Charge transfer with four strictly correlated electrons on 9 sites of a triangular lattice

A finite lattice model has four electrons, at most two per site. Along two unit vectors at 60°, the sites are A (1,0), B (0,1), C (6,0), D (7,0), E (6,1), F (5,2), G (6,2), H (5,3), J (6,3):

   A         C D
  B           E
             F G
              H J

The Coulomb pair energy 100/r is rounded to w = 100, 58, 50, 38, 33, 20, 19, 18, 17, 16, 16, 15, 14, 14 at squared distances r² = 1, 3, 4, 7, 9, 25, 28, 31, 36, 37, 39, 43, 49, 52. A pair on one site has w = 150. For 0 ≤ x ≤ 0.7 the mean occupations are ρ = A 0.7 − x, B 0.6, C 0.4, D 0.5, E 0.5, F x, G 0.5, H 0.5, J 0.3. A plan is a mixture of configurations (lists of occupied sites) with these means, and V(x) is the least mean repulsion of any plan.

The pair energies are
    A   B   C   D   E   F   G   H   J
A 150 100  20  17  18  19  16  16  14
B     150  18  15  17  18  15  16  14
C         150 100 100  58  50  38  33
D             150 100  50  58  38  38
E                 150 100 100  58  50
F                     150 100 100  58
G                         150 100 100
H                             150 100
J                                 150

Lower bounds. For a potential u on the sites, let c be the least of repulsion minus summed u over the 414 configurations. Averaging over a plan gives V(x) ≥ c + Σ u_i ρ_i(x), a line of slope u_F − u_A. Each u below is optimal at the stated x, and a configuration that attains c is in brackets.
1. At x = 0, u = (3, 0, 22, 24, 69, 28, 64, 21, 11) has c = 219 − 89 = 130 (ABCG) and Σuρ = 103.2 + 25x, so V ≥ 233.2 + 25x.
2. At x = 0.7, u = (2, 0, 142, 139, 209, 202, 199, 180, 130) has c = 259 − 543 = −284 (AEFJ) and Σuρ = 460.7 + 200x, so V ≥ 176.7 + 200x.
3. Lines 1 and 2 cross at x ≈ 0.32, where u = (3, 0, 138, 140, 203, 162, 198, 145, 135) has c = 235 − 479 = −244 (ACEJ) and Σuρ = 440.8 + 159x, so V ≥ 196.8 + 159x.
4. Lines 1 and 3 cross at x ≈ 0.27, where u = (3, 0, 32, 34, 97, 56, 92, 39, 29) has c = 266 − 192 = 74 (ABEG) and Σuρ = 154.6 + 53x, so V ≥ 228.6 + 53x.
5. Lines 2 and 3 cross at x ≈ 0.49, where u = (3, 0, 143, 140, 203, 167, 193, 145, 130) has c = 250 − 494 = −244 (ACEH) and Σuρ = 438.8 + 164x, so V ≥ 194.8 + 164x.
6. Lines 1 and 4 cross at x ≈ 0.16, where u = (3, 0, 32, 34, 79, 38, 74, 21, 11) has c = 219 − 109 = 110 (ABCG) and Σuρ = 122.2 + 35x, so V ≥ 232.2 + 35x.
7. Lines 2 and 5 cross at x ≈ 0.50, where u = (3, 0, 143, 140, 209, 202, 199, 180, 130) has c = 250 − 535 = −285 (ACEH) and Σuρ = 462.3 + 199x, so V ≥ 177.3 + 199x.

Upper bounds. At both ends, and wherever the highest line changes, a plan attains it:
x = 0: 0.2 ABDG + 0.2 ADEH + 0.2 BCGH + 0.1 ABEJ + 0.1 ACEJ + 0.1 ACGH + 0.1 BDEJ costs 0.2·221 + 0.2·247 + 0.2·237 + 0.1·213 + 0.1·235 + 0.1·240 + 0.1·234 = 233.2.
Lines 1 and 6, x = 1/10 = 0.1: 0.3 BCGH + 0.2 ADEH + 0.1 ABDG + 0.1 ABEG + 0.1 ACEJ + 0.1 ADFJ + 0.1 BDEJ costs 0.3·237 + 0.2·247 + 0.1·221 + 0.1·266 + 0.1·235 + 0.1·196 + 0.1·234 = 235.7.
Lines 6 and 4, x = 3.6/18 = 0.2: 0.3 BCGH + 0.2 ADEH + 0.1 ABEG + 0.1 ACEJ + 0.1 ADFJ + 0.1 BDEJ + 0.1 BDFG costs 0.3·237 + 0.2·247 + 0.1·266 + 0.1·235 + 0.1·196 + 0.1·234 + 0.1·256 = 239.2.
Lines 4 and 3, x = 31.8/106 = 0.3: 0.3 BCGH + 0.2 ADEH + 0.2 BDFG + 0.1 ACEJ + 0.1 AEEJ + 0.1 BDFJ costs 0.3·237 + 0.2·247 + 0.2·256 + 0.1·235 + 0.1·300 + 0.1·193 = 244.5.
Lines 3 and 5, x = 2/5 = 0.4: 0.3 BCGH + 0.2 ADEH + 0.2 BDFG + 0.1 AEFJ + 0.1 BCEJ + 0.1 DEFJ costs 0.3·237 + 0.2·247 + 0.2·256 + 0.1·259 + 0.1·232 + 0.1·396 = 260.4.
Lines 5 and 7, x = 17.5/35 = 0.5: 0.3 BCGH + 0.2 BDFG + 0.2 DEFJ + 0.1 ACEH + 0.1 AEFJ + 0.1 BDEH costs 0.3·237 + 0.2·256 + 0.2·396 + 0.1·250 + 0.1·259 + 0.1·244 = 276.8.
Lines 7 and 2, x = 0.6: 0.2 BCGH + 0.2 BDFG + 0.2 DEFJ + 0.1 AEFJ + 0.1 BCEH + 0.1 BDFH + 0.1 CEGH costs 0.2·237 + 0.2·256 + 0.2·396 + 0.1·259 + 0.1·247 + 0.1·237 + 0.1·446 = 296.7.
x = 0.7: 0.2 BDFH + 0.2 CEGH + 0.2 DEFJ + 0.1 BCFG + 0.1 BCGH + 0.1 BDFG + 0.1 BEFJ costs 0.2·237 + 0.2·446 + 0.2·396 + 0.1·259 + 0.1·237 + 0.1·256 + 0.1·257 = 316.7.
Mixing neighbouring plans attains it in between, so V is exact throughout. Its greatest sag below its end-to-end chord is 24.49, and relative to that the largest gap was 28% with 2 lines, 12% with 3, 2.6% with 4 or 5 and 0.40% with 6.

At a kink two potentials are optimal, so their difference stops a combination of counts n from fluctuating:
x | slope | in every optimal plan
0.1 | 25 → 35 | n(ABHJ) = 2
0.2 | 35 → 53 | n(ABCD) = 2
0.3 | 53 → 159 | n(AB) = 1
0.4 | 159 → 164 | n(CF) − n(GJ) = 0
0.5 | 164 → 199 | 35n(FH) + 6n(EG) = 41
0.6 | 199 → 200 | n(ACD) = 1
For any bias b between 53 and 159, V(x) − bx is least at x = 0.3.